The anatomy of a DQG certificate for quartet MnC, (11e, 10o)

The bond length is set to 1.58 Å. H is the Coulomb Hamiltonian of 11 electrons in the 10 natural orbitals of a ⁴A₂ CASSCF/cc-pVTZ solution, with 10 inner orbitals (6 a₁, 2 b₁, 2 b₂) kept full. This finite model is defined by its integrals in double precision, and its lower bounds say nothing about the continuum.

Orbitals (C2v labels; main atomic weights):
1 (a₁): C 2sσ
2 (a₁): σ; Mn 3d 55%, C 2p 41%
3 (b₁), 4 (b₂): π; Mn 3d 58%, C 2p 41%
5 (a₁): σ on Mn; Mn 4s 79%, Mn 3d 8%
6 (a₁), 7 (a₂): Mn 3dδ
8 (b₁), 9 (b₂): π*; C 2p 56%, Mn 3d 42%
10 (a₁): σ*; C 2p 54%, Mn 3d 33%

The determinant Φ with occupations |2222111000⟩ and unpaired spins up lies at −1187.3006 hartree. E is H's lowest quartet eigenvalue, in millihartree (mEh) from there, and −E will be called the correlation energy. Which spin and symmetry blocks of the D, Q and G conditions carry the lower bound, and which squares hold its slack?

Energy bounds are rounded outwards (lower ones down, upper ones up). The gaps and percentages that follow come from the printed numbers, except the channels' shares in Φ and Ψ, which are rounded to add up to 100%.

⟨H⟩ is linear in the one- and two-electron density matrices (the moments), so its minimum under conditions that every state obeys is a lower bound, here certified in interval arithmetic. The minimizing moments are called the optimum. With annihilators a, occupations n = a†a and their total N, ⟨B†B⟩ ≥ 0 for any linear combination B of monomials aa (D), a†a† (Q) or a†a (G). For aaa (T1) or a†aa (T2), the three-electron terms cancel in ⟨B†B + BB†⟩ ≥ 0. T2′ is ⟨B†B + CC†⟩ ≥ 0, where C is of type a†aa and B adds single annihilators to it. The moments are averaged over the quartet (Φ's and Ψ's below, too), and obey the sum rules ⟨S²⟩ = 15/4 and ⟨X(N − 11)⟩ = 0 for X = 1 or a†a. So the 11 electrons form 16 singlet and 39 triplet pairs, and the 9 holes 21/2 and 51/2. The singlet operators are P(p,q) = (a_p↑a_q↓ + a_q↑a_p↓)/√2, P(p,p) = a_p↑a_p↓ and C(p,q) = (a†_p↑a_q↑ + a†_p↓a_q↓)/√2, and the triplets are represented by R(p,q) = a_p↑a_q↑ and M(p,q) = a†_p↑a_q↓. Each condition thus splits into a singlet and a triplet channel, which are matrices with a row for each operator.

Full CI (5,008 ⁴A₂ functions) gives a state Ψ with the leading weights |2222111000⟩ 0.655, |2212111100⟩ 0.046, |2221111010⟩ 0.046, |2202111200⟩ 0.032, |2220111020⟩ 0.032, |2211111110⟩ 0.030 and occupations 1.990, 1.819, 1.765, 1.765, 1.007, 1.001, 1.001, 0.238, 0.238, 0.177. Another quartet lies only about 109 mEh higher, so an optimum may resemble a mixture of states more than Ψ. Ψ proves E ≤ −323.29 and is numerically exact, so a lower bound's gap to that is its own slack. DQG gives E ≥ −379.9 in 0.7 s, a gap of 56.61 mEh, or 18% of the correlation energy.

The multipliers found write H − L = Σ w B†B, with L the bound and w ≥ 0 in mEh, up to the sum rules and the spin average. So in Φ the squares add up to −L = 379.9 mEh. These are the largest, with the leading terms of each normalized B (all such details are uncertified).
block | terms of B that annihilate Φ | its other terms | w | ⟨B†B⟩ in Φ | product
G singlet A₁ | 0.44 C(2,10) − 0.42 C(3,8) − 0.42 C(4,9) + … | 0.30 C(6,6) + 0.30 C(7,7) − 0.25 C(8,3) − 0.25 C(9,4) − 0.23 C(1,1) + … | 1591 | 0.17 | 270
Q singlet A₁ | 0.92 P†(1,1) − 0.18 P†(1,2) + 0.14 P†(2,2) + … | 0.11 P†(8,8) + 0.11 P†(9,9) + 0.10 P†(10,10) + 0.03 P†(5,10) | 589 | 0.032 | 18.8
G triplet A₁ | 0.57 M(2,10) − 0.40 M(3,8) − 0.40 M(4,9) + … | −0.14 M(6,6) − 0.14 M(7,7) + 0.14 M(8,3) + 0.14 M(9,4) − 0.12 M(10,2) + … | 206 | 0.088 | 18.1
That is 81% of the sum.

In Ψ they add up to the gap, and the bound would be exact if every B annihilated Ψ. These are the largest there.
block | terms of B that annihilate Φ | its other terms | w | ⟨B†B⟩ in Ψ | product
G singlet A₁ | 0.44 C(2,10) − 0.42 C(3,8) − 0.42 C(4,9) + … | 0.30 C(6,6) + 0.30 C(7,7) − 0.25 C(8,3) − 0.25 C(9,4) − 0.23 C(1,1) + … | 1591 | 0.0066 | 10.5
G triplet A₁ | 0.41 M(1,2) + 0.38 M(3,3) + 0.38 M(4,4) + … | −0.05 M(5,5) − 0.03 M(10,2) + 0.03 M(6,6) + 0.03 M(7,7) − 0.02 M(8,3) + … | 141 | 0.022 | 3.10
G triplet A₁ | 0.56 M(10,10) − 0.37 M(1,2) − 0.34 M(3,8) + … | 0.10 M(8,3) + 0.10 M(9,4) − 0.09 M(6,6) − 0.09 M(7,7) + 0.05 M(5,5) + … | 101 | 0.024 | 2.42
Q singlet A₁ | 0.92 P†(1,1) − 0.18 P†(1,2) + 0.14 P†(2,2) + … | 0.11 P†(8,8) + 0.11 P†(9,9) + 0.10 P†(10,10) + 0.03 P†(5,10) | 589 | 0.0037 | 2.18
That is 32% of the sum.

Each channel's share of those two sums, over all its squares before rounding, and the bound without it:
channel | rows | in Φ | in Ψ | E ≥ without it | factor on the gap
D singlet | 55 | 1% | 2% | −382.3 | ×1.04
D triplet | 45 | < 1% | 4% | −380.2 | ×1.01
Q singlet | 55 | 7% | 11% | −417.4 | ×1.66
Q triplet | 45 | < 1% | < 1% | −380.0 | ×1.00
G singlet | 100 | 85% | 64% | −3805 | ×61.5
G triplet | 100 | 7% | 19% | −402.9 | ×1.41

Without the G singlet, the optimum violates G, for example on orbitals 2 [σ], 3, 4 [π], 8, 9 [π*] and 10 [σ*]. Take B₁ = a†₁₀↑a₂↑, B₂ = a†₃↑a₈↑ and B₃ = a†₄↓a₉↓.
rounded mean of | Ψ | optimum
B₁†B₁ = n₂↑(1−n₁₀↑) = n₂↑ − n₂↑n₁₀↑ | 0.888 | 0.337
B₂†B₂ = (1−n₃↑)n₈↑ = n₈↑ − n₃↑n₈↑ | 0.089 | 0.186
B₃†B₃ = (1−n₄↓)n₉↓ = n₉↓ − n₄↓n₉↓ | 0.089 | 0.186
B₁†B₂ = a†₂↑a₁₀↑a†₃↑a₈↑ = −a†₂↑a†₃↑a₁₀↑a₈↑ | 0.041 | 0.273
B₁†B₃ = a†₂↑a₁₀↑a†₄↓a₉↓ = −a†₂↑a†₄↓a₁₀↑a₉↓ | 0.101 | 0.280
B₂†B₃ = a†₈↑a₃↑a†₄↓a₉↓ = −a†₄↓a†₈↑a₉↓a₃↑ | 0.011 | −0.200
For B = B₁ − B₂ − B₃, the last column gives ⟨B†B⟩ = 0.337 + 0.186 + 0.186 − 2×0.273 − 2×0.280 − 2×0.200 = −0.797, against 0.804 in Ψ.

Without the Q singlet, the optimum violates Q, for example on orbitals 1 [C 2sσ], 3 [π] and 8 [π*]. Take B₁ = a†₈↑a†₈↓, B₂ = a†₃↑a†₃↓ and B₃ = a†₁↑a†₁↓.
rounded mean of | Ψ | optimum
B₁†B₁ = (1−n₈↑)(1−n₈↓) = 1 − n₈↑ − n₈↓ + n₈↑n₈↓ | 0.819 | 0.837
B₂†B₂ = (1−n₃↑)(1−n₃↓) = 1 − n₃↑ − n₃↓ + n₃↑n₃↓ | 0.056 | 0.068
B₃†B₃ = (1−n₁↑)(1−n₁↓) = 1 − n₁↑ − n₁↓ + n₁↑n₁↓ | 0.004 | 0.026
B₁†B₂ = a₈↓a₈↑a†₃↑a†₃↓ = a†₃↑a†₃↓a₈↓a₈↑ | −0.203 | −0.244
B₁†B₃ = a₈↓a₈↑a†₁↑a†₁↓ = a†₁↑a†₁↓a₈↓a₈↑ | −0.030 | −0.139
B₂†B₃ = a₃↓a₃↑a†₁↑a†₁↓ = a†₁↑a†₁↓a₃↓a₃↑ | 0.008 | −0.019
For B = B₁ + 2B₂ + 2B₃, the last column gives ⟨B†B⟩ = 0.837 + 4×0.068 + 4×0.026 − 4×0.244 − 4×0.139 − 8×0.019 = −0.471, against 0.191 in Ψ.

Without the G triplet, the optimum violates G, for example on orbital 1 [C 2sσ]. For B = a†₁↑a₁↓, B†B = (1−n₁↑)n₁↓ = n₁↓ − n₁↑n₁↓ has the mean 0.001 in Ψ, but −0.033 in that optimum.

Without the D singlet, the optimum violates D, for example on orbitals 5 [σ on Mn] and 10 [σ*]. Take B₁ = a₁₀↓a₁₀↑ and B₂ = a₅↓a₅↑.
rounded mean of | Ψ | optimum
B₁†B₁ = n₁₀↑n₁₀↓ | 0.038 | 0.058
B₂†B₂ = n₅↑n₅↓ | 0.008 | 0.031
B₁†B₂ = a†₁₀↑a†₁₀↓a₅↓a₅↑ | 0.000 | −0.091
In the last column the cross term's size exceeds the Cauchy–Schwarz limit √(0.058×0.031) = 0.042. For B = B₁ + B₂, ⟨B†B⟩ = 0.058 + 0.031 − 2×0.091 = −0.093, against 0.046 in Ψ.

Dropping a single symmetry block of G gives these lower bounds, and factors on the gap.
symmetry | rows | singlet | triplet
A₁ | 34 | −3795 (×61.3) | −402.4 (×1.40)
A₂ | 18 | −397.8 (×1.32) | −380.0 (×1.00)
B₁ | 24 | −404.2 (×1.43) | −380.3 (×1.01)
B₂ | 24 | −404.2 (×1.43) | −380.3 (×1.01)

Adding three-index channels to DQG, one at a time:
added | rows | E ≥ | gap closed | seconds
T1 doublet | 330 | −357.7 | 39% | 0.9
T1 quartet | 120 | −378.4 | 2.6% | 0.5
T2′ doublet | 1010 | −331.80 | 85% | 7.8
T2′ quartet | 450 | −364.9 | 26% | 1.2
all four | 1910 | −331.76 | 85% | 8.7